Partition function of an Ising antiferromagnet on a random cubic graph

Spins σ = ±1 on sites a to j have H = −ΣJσσ′ over 15 bonds.
J = −1: ad, af, ag, bd, bf, bi, cf, cg, cj, de, eg, eh, hi, hj, ij
Bound ln Z at kT = 2.

Bounds are rounded outwards (lower ones down, upper ones up), and the gaps between them come from the printed numbers.

As a trial state, keep only the tree ad, af, ag, bf, cf, cj, de, eh, hi. Correlations multiply along it, with t = tanh(1/2) = 0.4621, so the other bonds' J⟨σσ⟩ are: bd via fa, t³; bi via fadeh, −t⁶; cg via fa, t³; eg via da, t³; hj via edafc, −t⁶; ij via hedafc, t⁷. Gibbs–Bogoliubov adds (3t³ − 2t⁶ + t⁷)/T to 10 ln 2 + 9 ln cosh(1/2), so ln Z ≥ 8.153. Retuning the tree's correlations gives 8.268, with ag moving most, to −0.74.

If a random tree contains each bond with probability ρ, then H is the mean of tree models with couplings J/ρ, and convexity bounds ln Z from above. With the two trees
ad, af, ag, bf, cf, eg, eh, hi, hj
ad, bd, bf, bi, cg, cj, de, eh, ij
equally likely, ln Z ≤ 10 ln 2 + 3 ln cosh(1/2) + 6 ln cosh(1) ≤ 9.895. Over all 1,682 spanning trees, ρ is the effective resistance: 16/29 on hi, hj, ij; 17/29 on ad, af, ag; 35/58 on bd, bf, cf, cg, de, eg; 19/29 on bi, cj, eh. That gives 9.756.

Any n sites can hold Σρ ≤ n − 1, and within that limit the best ρ evens out |J|/ρ. The densest part is the whole graph, with Σ|J| = 15 for nine tree bonds. So ln Z ≤ 10 ln 2 + 9 ln cosh(5/6) ≤ 9.751, whatever the signs.

Splitting Z by the relative signs of some spins merges them into one, which feels the sum of their fields. Each line bounds one branch's ln Z with its own best ρ, after any constant ΣJσσ′/T among the merged spins.
h = i: field −b − e − 2j; −1/2 + 9 ln 2 + ln cosh(1) + 7 ln cosh(6/7) ≤ 8.4793
h = −i: field b − e; 1/2 + 9 ln 2 + 7 ln cosh(11/14) + ln cosh(1/2) ≤ 8.8278
h = i = d: field −a − 2b − 2e − 2j; −1/2 + 8 ln 2 + 7 ln cosh(1) ≤ 8.082
h = i = −d: field a − 2j; −1/2 + 8 ln 2 + ln cosh(1) + 4 ln cosh(3/4) + 2 ln cosh(1/2) ≤ 6.753
h = −i = d: field −a − 2e; 1/2 + 8 ln 2 + ln cosh(1) + 4 ln cosh(3/4) + 2 ln cosh(1/2) ≤ 7.753
h = −i = −d: field a + 2b; 1/2 + 8 ln 2 + ln cosh(1) + 4 ln cosh(3/4) + 2 ln cosh(1/2) ≤ 7.753
h = i = d = f: field −2a − 3b − c − 2e − 2j; −1/2 + 7 ln 2 + ln cosh(3/2) + 5 ln cosh(11/10) ≤ 7.7672
h = i = d = −f: field −b + c − 2e − 2j; −1/2 + 7 ln 2 + 4 ln cosh(1) + 2 ln cosh(1/2) ≤ 6.3274
h = i = −d = f: field −b − c − 2j; −1/2 + 7 ln 2 + 2 ln cosh(1) + 4 ln cosh(1/2) ≤ 5.7001
h = i = −d = −f: field 2a + b + c − 2j; −1/2 + 7 ln 2 + 4 ln cosh(1) + 2 ln cosh(1/2) ≤ 6.3274
h = −i = d = f: field −2a − b − c − 2e; 1/2 + 7 ln 2 + 4 ln cosh(1) + 2 ln cosh(1/2) ≤ 7.3274
h = −i = d = −f: field b + c − 2e; 1/2 + 7 ln 2 + ln cosh(1) + 2 ln cosh(3/4) + 3 ln cosh(1/2) ≤ 6.6627
h = −i = −d = f: field b − c; 1/2 + 7 ln 2 + 6 ln cosh(1/2) ≤ 6.0728
h = −i = −d = −f: field 2a + 3b + c; 1/2 + 7 ln 2 + ln cosh(3/2) + ln cosh(1) + 2 ln cosh(3/4) + 2 ln cosh(1/2) ≤ 7.3981
The table sums Z over these branches and those of further splits, giving each its own retuned tree for the lower bound. The spins are picked greedily for the upper bound, in an untimed search. Gaps are relative to ln Z − 10 ln 2, which by enumeration is 1.794.
spins merged | ln Z ≥ | ln Z ≤ | gap | time
hi | 8.360 | 9.362 | 56% | 0.08 s
hid | 8.552 | 9.077 | 29% | 0.1 s
hidf | 8.646 | 9.006 | 20% | 0.2 s
hidfj | 8.688 | 8.830 | 7.9% | 0.2 s
hidfjg | 8.725 | 8.726 | 0.056% | 0.06 s

Of one ring of 3 bonds, that one is frustrated; of three rings of 4 bonds, none is frustrated. Enumeration gives the levels −11 (×6), −9 (×14), −7 (×30), −5 (×96), … and ln Z = 8.725. Bethe's choice ρ = 1 gives 8.733, which the bounds already show to be too high. At other temperatures, without branching, ln Z is bounded as follows.
T | tree ≥ | exact | reweighted ≤
8 | 7.00 | 7.05 | 7.13
4 | 7.22 | 7.39 | 7.70
1 | 12.71 | 13.17 | 16.01
1/2 | 23.42 | 23.84 | 30.71